Frustrated array of π junctions on the ruby lattice: moment bootstrap

On the infinite ruby lattice (the 3.4.6.4 tiling), each site has a phase θ and an integer charge n = −i∂/∂θ. A site has 2 hexagon bonds and 2 triangle bonds. With θ_ij = θ_i − θ_j,
H = ½ Σ n_i² + (2/3) Σ_hexagon cos θ_ij + (2/3) Σ_triangle cos θ_ij.
Bound the ground-state energy per site, e.

Bounds and proved ranges are rounded outwards (lower ends down, upper ends up). Gaps come from the rounded bounds.

A first lower bound is an uncertainty relation. Let C + iS = −(2/3) Σ_hexagon exp i(θ − θ_j) − (2/3) Σ_triangle exp i(θ − θ_j) around a site, so that C² + S² ≤ 64/9. For A = n − i(0.4)S, A†A ≥ 0 reads n² ≥ 0.4C − 0.16S². A site's energy is at least ½n² − ½C ≥ 0.08C² − 0.3C − 128/225, so e ≥ −0.851.

Trial states give the upper bounds −0.298 from a mean-field product with |⟨exp iθ⟩| = 0.76 to 0.82; −0.320 from a product of clusters of 4 sites.

The bootstrap works with the moments of a large periodic lattice's ground state, which stays a ground state when averaged over the space group, complex conjugation, the global phase and (θ, n) → (−θ, −n). Let 1 be a neighbour of site 0 across a hexagon bond and 2 be a neighbour across a triangle bond, with a prime for another such neighbour, and average over the choices. Products are Weyl-ordered. Then
e = ½⟨n²⟩ + (2/3)⟨cos(θ₀ − θ₁)⟩ + (2/3)⟨cos(θ₀ − θ₂)⟩.
Minimizing this under constraints that the ground state obeys gives a lower bound. For any operators O, the matrix ⟨O†O′⟩ is positive (positivity), and ⟨[H, O]⟩ = 0 (stationarity). As no O can lower the energy, the matrix G(O, O′) = ½⟨O†[H, O′] + O′†[H, O]⟩ is positive too (stability). For example,
⟨[H, n₀ exp i(θ₀ − θ₁)]⟩ = 1/3 + (1/3)⟨cos(θ₁ − θ₁′)⟩ + (2/3)⟨cos(θ₁ − θ₂)⟩ − ⟨n₀n₁ cos(θ₀ − θ₁)⟩ + ⟨n₀² cos(θ₀ − θ₁)⟩ − (1/3)⟨cos(2θ₀ − 2θ₁)⟩ − (1/3)⟨cos(2θ₀ − θ₁ − θ₁′)⟩ − (2/3)⟨cos(2θ₀ − θ₁ − θ₂)⟩ = 0
⟨[H, n₀ exp i(θ₀ − θ₂)]⟩ = 1/3 + (2/3)⟨cos(θ₁ − θ₂)⟩ + (1/3)⟨cos(θ₂ − θ₂′)⟩ − ⟨n₀n₂ cos(θ₀ − θ₂)⟩ + ⟨n₀² cos(θ₀ − θ₂)⟩ − (1/3)⟨cos(2θ₀ − 2θ₂)⟩ − (2/3)⟨cos(2θ₀ − θ₁ − θ₂)⟩ − (1/3)⟨cos(2θ₀ − θ₂ − θ₂′)⟩ = 0
G(n, n) = −(2/3)⟨cos(θ₀ − θ₁)⟩ − (2/3)⟨cos(θ₀ − θ₂)⟩
G(exp(iθ), exp(iθ)) = 1/2
G(n exp(iθ), n exp(iθ)) = 1/8 + (3/2)⟨n²⟩ − (2/3)⟨cos(θ₀ − θ₁)⟩ − (2/3)⟨cos(θ₀ − θ₂)⟩
G(exp(iθ), n exp(iθ)) = 1/4 + ⟨n²⟩

The first rung is positivity for the operators 1, n₀, and n_j and exp ±iθ_0j for the 4 neighbours j of site 0. Later rungs add stationarity and stability, which grow with the moments in use, and these groups of operators (not counting any that the first rung has):
phases (25 operators): exp iθ within three steps
far (30 operators): n and exp iθ_ij on bonds with an end within one step
two-step (28 operators): exp iθ_ik for two-step paths ijk that contain site 0
doubles (44 operators): exp 2iθ_ij on bonds at site 0, and exp ±i(θ_ji + θ_jk) for paths ijk that contain site 0
kicks (26 operators): exp iθ_i times 1, n_i, n_j or exp iθ_ij on the same bonds
currents (16 operators): n_i exp ±iθ_ij there
Each dual certificate is checked in interval arithmetic. Its residual is controlled by a priori bounds from ⟨n²⟩ ≤ 2.7, which holds because e is at most the energy of n = 0.

Each row keeps the earlier constraints. Where there was a choice, the first column shows the gap that each candidate would leave, and the best was taken. Gaps to −0.320 are relative to the best trial state's gain over the state n = 0, which is 0.320.
gap if added | added | moments | largest matrix | e ≥ | gap | seconds (other candidates excluded)
– | first rung | 17 | 14 | −0.550 | 72% | 0.01
phases 72%, far 67%, two-step 58%, doubles 50%, kicks 49%, currents 49%, stationarity 72%, stability 72% | kicks | 60 | 26 | −0.477 | 49% | 0.03
phases 43%, far 45%, two-step 46%, doubles 47%, currents 49%, stationarity 49%, stability 48% | phases | 132 | 46 | −0.459 | 43% | 0.05
far 43%, two-step 43%, doubles 42%, currents 43%, stationarity 43%, stability 43% | doubles | 307 | 58 | −0.455 | 42% | 0.1
far 41%, two-step 41%, currents 38%, stationarity 42%, stability 42% | currents | 325 | 74 | −0.442 | 38% | 0.2
far 36%, two-step 36%, stationarity 38%, stability 37% | two-step | 496 | 102 | −0.435 | 36% | 0.4
far 35%, stationarity 36%, stability 36% | far | 709 | 130 | −0.432 | 35% | 0.9
stationarity 35%, stability 34% | stability | 1445 | 130 | −0.430 | 34% | 5
– | stationarity | 1445 | 130 | −0.427 | 33% | 5
The last rung has 148 stationarity equations. Its gap is 36% without currents, 35% without doubles, 35% without far, 35% without stability, 34% without stationarity, 34% without two-step and still 33% without phases or without kicks.

Some optimal moments of the first and last rungs follow. They are uncertified, and quantities at an optimum use their unrounded values. Extremizing a moment on the last rung, with the energy held below the best trial state's, proves a range for it. A dash marks a first-rung moment that isn't in e, or a range that wasn't calculated.
moment | first rung | last rung | proved range
⟨n²⟩ | 0.34 | 0.49 | 0.27 to 0.65
⟨cos(θ₀ − θ₁)⟩ | −0.68 | −0.67 | −0.71 to −0.40
⟨cos(θ₀ − θ₂)⟩ | −0.40 | −0.34 | −0.36 to −0.16
⟨n₀n₁⟩ | – | −0.132 | –
⟨cos(2θ₀ − 2θ₁)⟩ | – | 0.209 | –
At the last optimum, G(exp(iθ), n exp(iθ))² ≤ G(exp(iθ), exp(iθ)) G(n exp(iθ), n exp(iθ)) reads 0.736² ≤ 0.500 × 1.52. In all, −0.427 ≤ e ≤ −0.320. Fitted to the last rung's moments, the operator A ≈ n₀ + 0.55i Σ_hexagon sin θ_0j + 0.38i Σ_triangle sin θ_0j + 0.086i Σ_hexagon sin 2θ_0j + 0.032i Σ_triangle sin 2θ_0j has ⟨A†A⟩ = 0.019 before rounding, against 0.49 for its first term alone, so its square is a nearly tight constraint.

With kicks, phases, doubles, currents and two-step added, at other Josephson couplings:
factor | e ≥ | trial state's e | ⟨n²⟩
1/4 | −0.032 | −0.011 | 0.003 to 0.23
1/2 | −0.135 | −0.071 | 0.03 to 0.57
2 | −1.16 | −0.94 | 0.27 to 1.63
4 | −2.78 | −2.34 | 0.40 to 2.71